Choosing N-representability conditions beyond P, Q and G: one B–H σ bond and one B≡N bond of iminoborane with its B–H3 bond stretched to 1.60 Å

Iminoborane (BH₂N, SMILES B=N), with its B–H3 bond stretched from 1.14 to 1.60 Å. It lies along z. Bond lengths in Å: B–N 1.24. We keep 8 electrons in 8 localized RHF/6-31G orbitals, and freeze the other 6. Filled in the mean field: 1 = σ(B–N), 2 = σ(B–H3), 3 = πx(B–N), 4 = πy(B–N). Empty: 5 = σ*(B–H3), 6 = πx*(B–N), 7 = πy*(B–N), 8 = σ*(B–N).

H = Σ h_pq E_pq + ½ Σ (pq|rs)(E_pq E_rs − δ_qr E_ps), where E_pq = a_p†a_q + b_p†b_q, and a and b annihilate up and down electrons. Our bounds are for this finite model, defined by these rounded integrals, with h_pq = h_qp, (pq|rs) = (qp|rs) = (rs|pq) and all others zero. Repulsion integrals under 15 were replaced by their mean field. All energies are in millihartree.
h11 = −4516, h22 = −2651, h33 = −3506, h44 = −3506, h55 = −2269, h66 = −2955, h77 = −2955, h88 = −2849, h12 = 53, h15 = 116, h18 = 410, h25 = −386, h28 = −123, h36 = 312, h47 = 312, h58 = −178
(11|11) = 781, (11|22) = 289, (11|33) = 574, (11|44) = 574, (11|55) = 306, (11|66) = 491, (11|77) = 491, (11|88) = 662, (22|22) = 522, (22|33) = 258, (22|44) = 258, (22|55) = 532, (22|66) = 346, (22|77) = 346, (22|88) = 320, (33|33) = 538, (33|44) = 491, (33|55) = 267, (33|66) = 446, (33|77) = 416, (33|88) = 512, (44|44) = 538, (44|55) = 267, (44|66) = 416, (44|77) = 446, (44|88) = 512, (55|55) = 578, (55|66) = 355, (55|77) = 355, (55|88) = 335, (66|66) = 464, (66|77) = 426, (66|88) = 478, (77|77) = 464, (77|88) = 478, (88|88) = 608
(13|13) = 85, (14|14) = 85, (16|16) = 26, (17|17) = 26, (18|18) = 132, (25|25) = 151, (26|26) = 33, (27|27) = 33, (28|28) = 15, (34|34) = 24, (36|36) = 117, (38|38) = 31, (47|47) = 117, (48|48) = 31, (56|56) = 28, (57|57) = 28, (67|67) = 19, (68|68) = 44, (78|78) = 44
(11|12) = −27, (11|15) = −39, (11|18) = −120, (11|25) = 80, (11|28) = 37, (11|36) = −80, (11|47) = −80, (22|18) = 35, (22|25) = −22, (22|28) = −39, (22|36) = 64, (22|47) = 64, (22|58) = −24, (33|12) = −15, (33|15) = −19, (33|18) = −90, (33|25) = 62, (33|28) = 27, (33|36) = −103, (33|47) = −89, (44|12) = −15, (44|15) = −19, (44|18) = −90, (44|25) = 62, (44|28) = 27, (44|36) = −89, (44|47) = −103, (55|18) = 39, (55|25) = −45, (55|28) = −34, (55|36) = 67, (55|47) = 67, (55|58) = −27, (66|18) = −18, (66|25) = 87, (77|18) = −18, (77|25) = 87, (88|12) = −16, (88|15) = −25, (88|18) = −83, (88|25) = 86, (88|28) = 25, (88|36) = −46, (88|47) = −46
(12|18) = 18, (13|26) = 20, (13|56) = 15, (13|68) = 52, (14|27) = 20, (14|57) = 15, (14|78) = 52, (16|38) = 26, (17|48) = 26, (18|25) = 15, (18|36) = 93, (18|47) = 93, (25|36) = 22, (25|47) = 22, (26|56) = 28, (26|68) = 20, (27|57) = 28, (27|78) = 20, (34|67) = 15, (36|47) = 94, (56|68) = 17, (57|78) = 17

How cheaply can we bound the energy E of the lowest singlet to within 1.5? The variational 2-RDM (two-electron reduced density matrix) lower bound, or bootstrap, is a semidefinite program. Its unknowns are the one- and two-body moments (expectation values), and it minimizes ⟨H⟩ under conditions that the true state meets. The moments that it finds, the minimizer, need not be those of any state. They can be taken real, and averaged over spin rotations and the changes of orbitals' signs that leave H unchanged. We start with the sum rules ⟨N⟩ = 8, ⟨E_pq N⟩ = 8⟨E_pq⟩ and ⟨S²⟩ = 0, and with ⟨O†O⟩ ≥ 0 for every O that removes two electrons (the P condition), adds two (Q) or moves one (G). At each step we try further conditions, going on to larger ones, up to a limit, if none gains much. We shortlist them by their results, and from that list keep the cheapest that meets the target, or else the cheapest that gains at least three quarters as much as the best.

For orbital 1, say, α1 = a1†a1, β1 = b1†b1, α1′ = 1 − α1, n1 = E11, m1 = 2 − n1, S1 is its spin, and z1, s1 and d1 project on zero, single and double occupation. A configuration lists the number of electrons in each orbital. The upper bound comes from a trial state, here the lowest singlet eigenvector, at −16701.64. Its main configurations, with their weights rounded down, are 22220000 91.1%, 20222000 2.3%, 22110110 2.0%, 22020200 1.1%, 22200020 1.1%, 12120101 0.39%. Numbers are computed in floating point unless they are called proved. Proved bounds are rounded outwards. Unproved energies and gains can be off by 1 in their last digit, as we round them so that they add up. Working uses the printed numbers, an expectation value given without working uses the unrounded moments, and a 0 may be a small number rounded.

Step 1. P, Q and G give −16714.27, which leaves a gap of 12.63. We show a few of the moments, rounded, in units of 10⁻³. We mostly pick ones that differ a lot from the trial state's, or that a test below depends on.
moment | meaning | trial state | minimizer
d6 | πx*(B–N) doubly occupied | 14 | 22
z2 | σ(B–H3) empty | 26 | 30
m2m3 | holes in σ(B–H3) times holes in πx(B–N) | 4 | 39
m2m4 | holes in σ(B–H3) times holes in πy(B–N) | 4 | 39
S6·S7 | spin correlation of πx*(B–N) and πy*(B–N) | −1 | 8
E63² | a pair from πx(B–N) to πx*(B–N) | −216 | −251
E62E56 | electrons from σ(B–H3) to πx*(B–N) and from πx*(B–N) to σ*(B–H3) | −1 | −15
Against the trial state, the minimizer changes the terms of H that move no electrons by +21.9. Among the others, it saves most on moving a pair from πx(B–N) to πx*(B–N) (−4.2), then a pair from πy(B–N) to πy*(B–N) (−4.2), then two electrons from πx(B–N) and πy(B–N) to πx*(B–N) and πy*(B–N) (−4.0).
With K = n5 + n6 + n7 + n8 electrons excited, ⟨K(K − 1)⟩/⟨K⟩ would be 1 for double excitations alone. It is 1.13 in the trial state and 2.17 in the minimizer, whose excitations come in larger bunches.

Erdahl's T1 condition is ⟨O†O + OO†⟩ ≥ 0 for any sum O of products of three annihilators. The three-body terms cancel. T2 is like T1, but for products of a creator followed by two annihilators. The negative eigenvalues of the whole T1 matrix, over spin orbitals, add up to −310 in those units, with most weight on products of the orbitals 256 (4%), 257 (4%), 346 (3%) and 347 (3%). Those of T2 add up to −1613, led by 2†25 (2%), 6†36 (2%), 7†47 (2%) and 6†25 (1%).

To find the numbered tests, we scan thousands of simple inequalities at the minimizer, and pick a few that it breaks, favouring short ones with a large estimated gain.

(1) This tests the amplitude for moving an electron from σ(B–H3) to σ*(B–H3) with the T2 operators u = b2†a2a5, v = b6†a2a6 and w = b7†a2a7, writing (u,v) for ⟨u†v + vu†⟩.
(u,u) = ⟨α2β2′α5 + α2′β2α5′⟩ = ⟨½ m2 − z2 + ⅔ S2·S5⟩ = ½(60) − 30 + ⅔(0) = 0
(v,v) = ⟨α2α6β6′ + α2′α6′β6⟩ = ⟨½ n6 − d6 + ⅔ S2·S6⟩ = ½(73) − 22 + ⅔(0) = 14.5
(w,w) = ⟨α2α7β7′ + α2′α7′β7⟩ = ⟨½ n7 − d7 + ⅔ S2·S7⟩ = ½(73) − 22 + ⅔(0) = 14.5
(u,v) = ⟨−a5†b6†b2a6⟩ = ⟨−⅙ E52n6 − ⅓ E62E56⟩ = −⅙(0) − ⅓(−15) = 5
(u,w) = ⟨−a5†b7†b2a7⟩ = ⟨−⅙ E52n7 − ⅓ E72E57⟩ = −⅙(0) − ⅓(−15) = 5
(v,w) = ⟨−a6†b7†b6a7⟩ = ⟨⅔ S6·S7⟩ = ⅔(8) ≈ 5.3
For O = 6u − v − w, (O,O) = 36(0) + 14.5 + 14.5 − 12(5) − 12(5) + 2(5.3) ≈ −80, which is impossible. The trial state gives 21.5. Mixing in 80/101.5 ≈ 79% of the trial state would repair it, so alone it can close at most that much of the gap.

(2) W = S3·S6 − S6·S7 vanishes unless πx*(B–N) has an unpaired electron. If only orbital 3 has one too, W ≥ −¾, and if only 7 has, W ≥ −¼. If both have, W is 0 in the quartet and ±½√3 in the doublets. So, rounding down, W ≥ −⅞ s6.
⟨⅞ s6 + S3·S6 − S6·S7⟩ = ⅞(29) + (−22) − 8 ≈ −4.6, which is impossible. The trial state gives 5.4. So alone it can close at most 4.6/10 ≈ 46% of the gap.

T2′ extends T2 by letting each of its two squares add its own single annihilators, on any of the same orbitals, to O. Braces limit O to some orbitals. Three sets in braces give the orbitals for each of O's three factors. We can ask that a few orbitals have a positive reduced density matrix, with only the electron numbers and spins that the other orbitals can complete. Its higher moments are new unknowns, shared with any other condition on those orbitals.
A condition's cost is its number of Lagrange multipliers: one for an equation or inequality, and r(r + 1)/2 for each spin block with r rows, which makes 6304 for P, Q and G. Its least eigenvalue is that of its matrix at the current minimizer, in the moments' units, with a row for each distinct product of operators. Its gain is the rise in the bound when we add it and solve again. A density matrix has a row for each allowed state. Higher moments are chosen to make the least eigenvalue as large as possible, even where kept conditions share them.
To search for good orbitals for a type of condition, we estimate the gains of many choices, solve with up to three of the most promising, and list the best. Other candidates may just take the orbitals of a numbered test. In all we solve with 20 conditions, and list 12. From a long list like this one we also drop some at random, but never the best of all.
condition | cost | least eigenvalue | gain
(1) alone | 1 | – | 0.49
(2) alone | 1 | – | 0.08
density matrix of {2,5,7} | 105 | −0.35 | 0.69
T2 on {2,6,7}†{2}{5,6,7} | 216 | −2.4 | 0.57
T1 on {3,4,6,7} | 220 | −5.5 | 0.96
(2) for every choice of orbitals | 336 | – | 0.13
density matrices of all pairs | 420 | −0.54 | 0.28
T2′ on {2,5,7} | 606 | −4.8 | 0.54
T2 on {1,2,3,6,8}†{2,5}{5,6} | 750 | −3.3 | 0.77
T1 on {2,3,4,5,6} | 875 | −5.6 | 0.93
T2′ on {2,3,4,5,6,7,8}†{2}{5,6,7} | 1827 | −4.2 | 1.31
T1 on {2,3,5}{5,6,7}{2,3,4,5,8} | 1987 | −5.6 | 1.84
We keep T1 on {2,3,5}{5,6,7}{2,3,4,5,8}, and the gap falls to 10.79.

Step 2. The unit is now 10⁻⁴.
moment | meaning | trial state | minimizer
z2 | σ(B–H3) empty | 263 | 289
m2m4 | holes in σ(B–H3) times holes in πy(B–N) | 38 | 256
m2n7 | holes in σ(B–H3) times electrons in πy*(B–N) | 55 | 275
S1·S2 | spin correlation of σ(B–N) and σ(B–H3) | 0 | 17
E73E64 | electrons from πx(B–N) to πy*(B–N) and from πy(B–N) to πx*(B–N) | 1357 | 1937
⟨K(K − 1)⟩/⟨K⟩ is 1.83, against 1.13 in the trial state.

The negative eigenvalues of T1 add up to −2039, led by 167 (6%), 348 (5%), 168 (5%) and 178 (4%). Those of T2 add up to −9997, led by 7†38 (2%), 3†17 (2%), 4†16 (2%) and 2†25 (2%).

(3) This tests the amplitude for moving an electron from σ(B–H3) to σ*(B–H3) with the T2 operators u = b2†a2a5, v = b8†a2a5 and w = b7†a2a7.
(u,u) = ⟨α2β2′α5 + α2′β2α5′⟩ = ⟨½ m2 − z2 + ⅔ S2·S5⟩ = ½(592) − 289 + ⅔(−9) = 1
(v,v) = ⟨α2α5β8′ + α2′α5′β8⟩ = ⟨½ n5 − ¼ m2n5 + ¼ m2n8 − ¼ n5n8 + ⅓ S2·S5 + ⅓ S2·S8 + ⅓ S5·S8⟩ = ½(561) − ¼(1078) + ¼(201) − ¼(168) + ⅓(−9) + ⅓(−7) + ⅓(6) ≈ 15.9
(w,w) = ⟨α2α7β7′ + α2′α7′β7⟩ = ⟨½ n7 − d7 + ⅔ S2·S7⟩ = ½(714) − 195 + ⅔(−3) = 160
(u,v) = ⟨b8†b2α2′ − b8†b2α5⟩ = ⟨½ E82m2 − ⅓ E82n5 − ⅙ E52E85⟩ = ½(3) − ⅓(49) − ⅙(−12) ≈ −12.8
(u,w) = ⟨−a5†b7†b2a7⟩ = ⟨−⅙ E52n7 − ⅓ E72E57⟩ = −⅙(35) − ⅓(−113) ≈ 32
(v,w) = ⟨−a7†b8†b7a5⟩ = ⟨−⅙ E85n7 − ⅓ E75E87⟩ = −⅙(37) − ⅓(−48) ≈ 9.8
For O = 5u + 2v − w, (O,O) = 25(1) + 4(15.9) + 160 + 20(−12.8) − 10(32) − 4(9.8) ≈ −367, which is impossible. The trial state gives 146. So alone it can close at most 367/513 ≈ 72% of the gap.

(4) The spin of σ(B–N) can couple to σ(B–H3) only while that holds one electron, and S1·S2 is −¾ in a singlet and ¼ in a triplet. So S1·S2 ≤ ¼ s2.
⟨¼ s2 − S1·S2⟩ = ¼(14) − 17 = −13.5, which is impossible. The trial state gives 3.4.

Doublet or quartet limits O to that spin. Occupation probabilities are only the diagonal of a density matrix: each pattern of up and down electrons on the orbitals gets a nonnegative probability.
We solve with 13 conditions, and list 9.
condition | cost | least eigenvalue | gain
(3) alone | 1 | – | 0.13
(3) with any coefficients | 6 | −12 | 0.13
density matrix of {1,2} | 15 | −6.7 | 0.08
(4) for every choice of orbitals | 56 | – | 0.08
occupation probabilities of {1,2,5,8} | 136 | −0.06 | 0.02
T1 on {1,2,5,8} | 220 | −21 | 0.45
density matrix of {1,2,5,8} | 945 | −0.88 | 1.85
T2′ on {2,3,4,5,6,7,8}†{2}{5,6,7} | 1827 | −17 | 0.33
quartet T2 on {1,2,5,6}†{1,3,5,6,8}{2,3,5,6,8} | 1830 | −34 | 1.12
We keep the density matrix of {1,2,5,8}, and the gap falls to 8.94.

Step 3.
moment | meaning | trial state | minimizer
d7 | πy*(B–N) doubly occupied | 139 | 193
m2m4 | holes in σ(B–H3) times holes in πy(B–N) | 38 | 284
m2n6 | holes in σ(B–H3) times electrons in πx*(B–N) | 55 | 291
S3·S7 | spin correlation of πx(B–N) and πy*(B–N) | 6 | −28
E73E64 | electrons from πx(B–N) to πy*(B–N) and from πy(B–N) to πx*(B–N) | 1357 | 1984
⟨K(K − 1)⟩/⟨K⟩ is 1.79, against 1.13 in the trial state.

The negative eigenvalues of T1 add up to −1568, led by 167 (8%), 348 (7%), 138 (5%) and 168 (4%). Those of T2 add up to −7747, led by 7†25 (2%), 8†67 (2%), 7†38 (2%) and 7†47 (2%).

(5) This tests the amplitude for moving two electrons from πy(B–N) and πx*(B–N) to πx(B–N) and πy*(B–N) with the T2 operators u = b7†a3a7, v = b6†a4a7, w = b7†a4a6 and x = b6†a3a6.
(u,u) = ⟨α3α7β7′ + α3′α7′β7⟩ = ⟨½ n7 − d7 + ⅔ S3·S7⟩ = 134
(v,v) = ⟨α4β6′α7 + α4′β6α7′⟩ = ⟨½ n7 + ¼ m4n6 − ¼ m4n7 − ¼ n6n7 + ⅓ S4·S6 + ⅓ S4·S7 + ⅓ S6·S7⟩ = 17
(w,w) = ⟨α4α6β7′ + α4′α6′β7⟩ = ⟨½ n6 − ¼ m4n6 + ¼ m4n7 − ¼ n6n7 + ⅓ S4·S6 + ⅓ S4·S7 + ⅓ S6·S7⟩ = 354
(x,x) = ⟨α3α6β6′ + α3′α6′β6⟩ = ⟨½ n6 − d6 + ⅔ S3·S6⟩ = 7
(u,v) = ⟨−a4†b7†b6a3⟩ = ⟨−⅓ E43E76 − ⅙ E73E46⟩ = −27
(u,w) = ⟨a3†a7†a6a4⟩ = ⟨⅙ E34E76 − ⅙ E74E36⟩ = −226
(u,x) = ⟨−a6†b7†b6a7⟩ = ⟨⅔ S6·S7⟩ = 19
(v,w) = ⟨−a7†b7†b6a6⟩ = ⟨−½ E76²⟩ = 10
(v,x) = ⟨a4†a7†a6a3⟩ = ⟨⅙ E43E76 − ⅙ E73E46⟩ = −1
(w,x) = ⟨−a3†b7†b6a4⟩ = ⟨−⅓ E34E76 − ⅙ E74E36⟩ = −6
For O = 5u + 3v + 3w − 2x, (O,O) = 25(134) + 9(17) + 9(354) + 4(7) + 30(−27) + 30(−226) − 20(19) + 18(10) − 12(−1) − 12(−6) = −989, which is impossible. The trial state gives 334. So alone it can close at most 989/1323 ≈ 75% of the gap.

We solve with 14 conditions, and list 9.
condition | cost | least eigenvalue | gain
(5) alone | 1 | – | 0.15
(5) with any coefficients | 10 | −22 | 0.17
density matrix of {2,5,7} | 105 | −1.7 | 0.26
T2 on {1,2,7,8}†{3,6}{4,7,8} | 1476 | −28 | 0.92
T1 on {3,6}{1,4,8}{1,2,4,5,7,8} | 1785 | −28 | 1.38
quartet T2 on {1,2,5,6}†{1,3,5,6,8}{2,3,5,6,8} | 1830 | −22 | 0.47
density matrices of {1,3,6,8} and {1,4,7,8} | 1890 | −0.85 | 2.32
T1 on {1,3,4,6,7,8} | 2695 | −31 | 1.44
T2 on {1,6,7,8}†{1,3,4}{6,7,8} | 3294 | −23 | 0.35
We keep the density matrices of {1,3,6,8} and {1,4,7,8}, and the gap falls to 6.62.

Step 4.
moment | meaning | trial state | minimizer
m2m4 | holes in σ(B–H3) times holes in πy(B–N) | 38 | 237
m2n6 | holes in σ(B–H3) times electrons in πx*(B–N) | 55 | 240
m2n7 | holes in σ(B–H3) times electrons in πy*(B–N) | 55 | 248
E74² | a pair from πy(B–N) to πy*(B–N) | −2156 | −2400
E63E74 | electrons from πx(B–N) to πx*(B–N) and from πy(B–N) to πy*(B–N) | −2885 | −3120
Against the trial state, the minimizer changes the terms of H that move no electrons by +14.3. Among the others, it saves most on moving two electrons from πx(B–N) and πy(B–N) to πx*(B–N) and πy*(B–N) (−4.4), then a pair from πy(B–N) to πy*(B–N) (−2.8), then a pair from πx(B–N) to πx*(B–N) (−2.4).
⟨K(K − 1)⟩/⟨K⟩ is 1.55, against 1.13 in the trial state.

The negative eigenvalues of T1 add up to −885, led by 255 (4%), 245 (4%), 167 (4%) and 477 (4%). Those of T2 add up to −4432, led by 7†25 (3%), 4†25 (3%), 2†25 (2%) and 6†25 (2%).

We solve with 15 conditions, and list 11.
condition | cost | least eigenvalue | gain
occupation probabilities of {2,5,6,7} | 136 | 0.07 | 0.00
T1 on {2,5,6,7,8} | 875 | −18 | 0.60
T1 on {1,3,4,6,7,8} | 2695 | −14 | 0.15
quartet T2 on {2,5,6,7}†{1,3,4,5,6,7}{2,3,4,5,6,7} | 3570 | −16 | 0.42
T1 on {1,2,3,4}{2,5,6,7}{2,5,6,7,8} | 4852 | −33 | 0.99
T1 on {1,2,3,5,6,7,8} | 6958 | −22 | 1.02
quartet T2 on {2,4,5,6,7}†{1,3,4,5,6,7,8}{2,3,4,5,6,7,8} | 9870 | −26 | 1.02
T2′ on {2,5,6,7,8} | 10455 | −37 | 1.20
T2′ on {2,3,4,6,7,8}†{2,6,7}{2,3,4,6,7} | 11076 | −27 | 0.45
all of T1 | 15792 | −39 | 2.13
T2′ on {2,3,4,6,7}†{2,3,4,5,6,7}{2,3,4,5,6,7} | 21378 | −45 | 0.88
The last addition has cut the gain of T1 on {1,3,4,6,7,8} from 1.44 to 0.15. We keep all of T1, and the gap falls to 4.49.

Step 5.
moment | meaning | trial state | minimizer
m3 | holes in πx(B–N) | 564 | 646
m4 | holes in πy(B–N) | 564 | 646
n6 | electrons in πx*(B–N) | 570 | 648
E63² | a pair from πx(B–N) to πx*(B–N) | −2156 | −2312
E63E74 | electrons from πx(B–N) to πx*(B–N) and from πy(B–N) to πy*(B–N) | −2885 | −3113
⟨K(K − 1)⟩/⟨K⟩ is 1.30, against 1.13 in the trial state.

The negative eigenvalues of T2 add up to −732, led by 6†36 (5%), 7†47 (5%), 2†25 (4%) and 6†38 (2%).

We solve with 5 conditions, and list 4.
condition | cost | least eigenvalue | gain
density matrices of all pairs | 420 | 0.70 | 0.00
density matrix of {2,5,6,7} | 945 | −0.11 | 0.16
quartet T2 | 25200 | −4.9 | 0.21
T2 on {1,2,3,4,5,6,7,8}†{3,4,6,7,8}{1,2,3,4,6,7,8} | 77860 | −21 | 0.73
We keep T2 on {1,2,3,4,5,6,7,8}†{3,4,6,7,8}{1,2,3,4,6,7,8}, and the gap falls to 3.76.

Step 6.
moment | meaning | trial state | minimizer
m3 | holes in πx(B–N) | 564 | 625
m4 | holes in πy(B–N) | 564 | 625
n6 | electrons in πx*(B–N) | 570 | 630
E82 | an electron from σ(B–H3) to σ*(B–N) | 61 | 83
E63E74 | electrons from πx(B–N) to πx*(B–N) and from πy(B–N) to πy*(B–N) | −2885 | −3039

The negative eigenvalues of T2 add up to −335, led by 2†25 (6%), 6†36 (4%), 7†47 (4%) and 6†38 (3%).

We solve with 6 conditions, and list 4.
condition | cost | least eigenvalue | gain
occupation probabilities of {2,5,6,7} | 136 | 0.11 | 0.00
density matrix of {2,5,6,7} | 945 | −0.09 | 0.17
quartet T2 | 25200 | −4.3 | 0.12
T2′ on {1,3,4,5,6,7,8} | 74781 | −12 | 1.02
We keep T2′ on {1,3,4,5,6,7,8}, and the gap falls to 2.74.

Step 7.
moment | meaning | trial state | minimizer
m3 | holes in πx(B–N) | 564 | 610
m4 | holes in πy(B–N) | 564 | 610
n6 | electrons in πx*(B–N) | 570 | 614
E82 | an electron from σ(B–H3) to σ*(B–N) | 61 | 108
E63E74 | electrons from πx(B–N) to πx*(B–N) and from πy(B–N) to πy*(B–N) | −2885 | −2982
Against the trial state, the minimizer changes the terms of H that move no electrons by +6.59. Among the others, it saves most on moving two electrons from πx(B–N) and πy(B–N) to πx*(B–N) and πy*(B–N) (−1.84), then an electron from σ(B–H3) to σ*(B–N) (−1.08), then a pair from πx(B–N) to πx*(B–N) (−0.83).

The negative eigenvalues of T2 add up to −268, led by 2†25 (8%), 6†36 (5%), 7†47 (5%) and 2†26 (2%).

We solve with 5 conditions, and list 4.
condition | cost | least eigenvalue | gain
occupation probabilities of {2,5,6,7} | 136 | 0.09 | 0.00
density matrix of {2,5,6,7} | 945 | −0.07 | 0.17
T2′ on {1,2,4,5,6,7,8} | 74781 | −19 | 0.47
T2 on {1,2,3,4,5,6,7,8}†{2,3,4,7,8}{2,3,4,5,6,7} | 75008 | −7.8 | 0.29
We keep T2′ on {1,2,4,5,6,7,8}, and the gap falls to 2.27.

In one more step we solve with 4 conditions, but find none that narrows the gap, so we stop.

These seven additions cost 248036, and fall short of the target. Leaving out each addition in turn would lose 0.00, 0.04, 0.00, 0.16, 0.23, 0.91 and 0.47. For comparison, P, Q and G would leave 5.10 with all of T1 at a cost of 15792, or 0.75 with all of T2′ at a cost of 164856.

For the conditions that we kept, the Lagrange multipliers write H as a constant plus terms with nonnegative expectation values (a sum-of-squares certificate, too long to print). Rounding them and the trial state, checking in exact arithmetic and rounding the result outwards proves −16703.91 ≤ E ≤ −16701.63.
Evaluating the certificate in the trial state shows where the remaining gap is, rounded so as to add up: 0.03 in P, 0.04 in Q, 0.65 in G, 0.05 in the density matrix of {1,2,5,8}, 0.16 in all of T1, 0.31 in T2 on {1,2,3,4,5,6,7,8}†{3,4,6,7,8}{1,2,3,4,6,7,8}, 0.63 in T2′ on {1,3,4,5,6,7,8} and 0.40 in T2′ on {1,2,4,5,6,7,8}. The other conditions have under 0.01 each.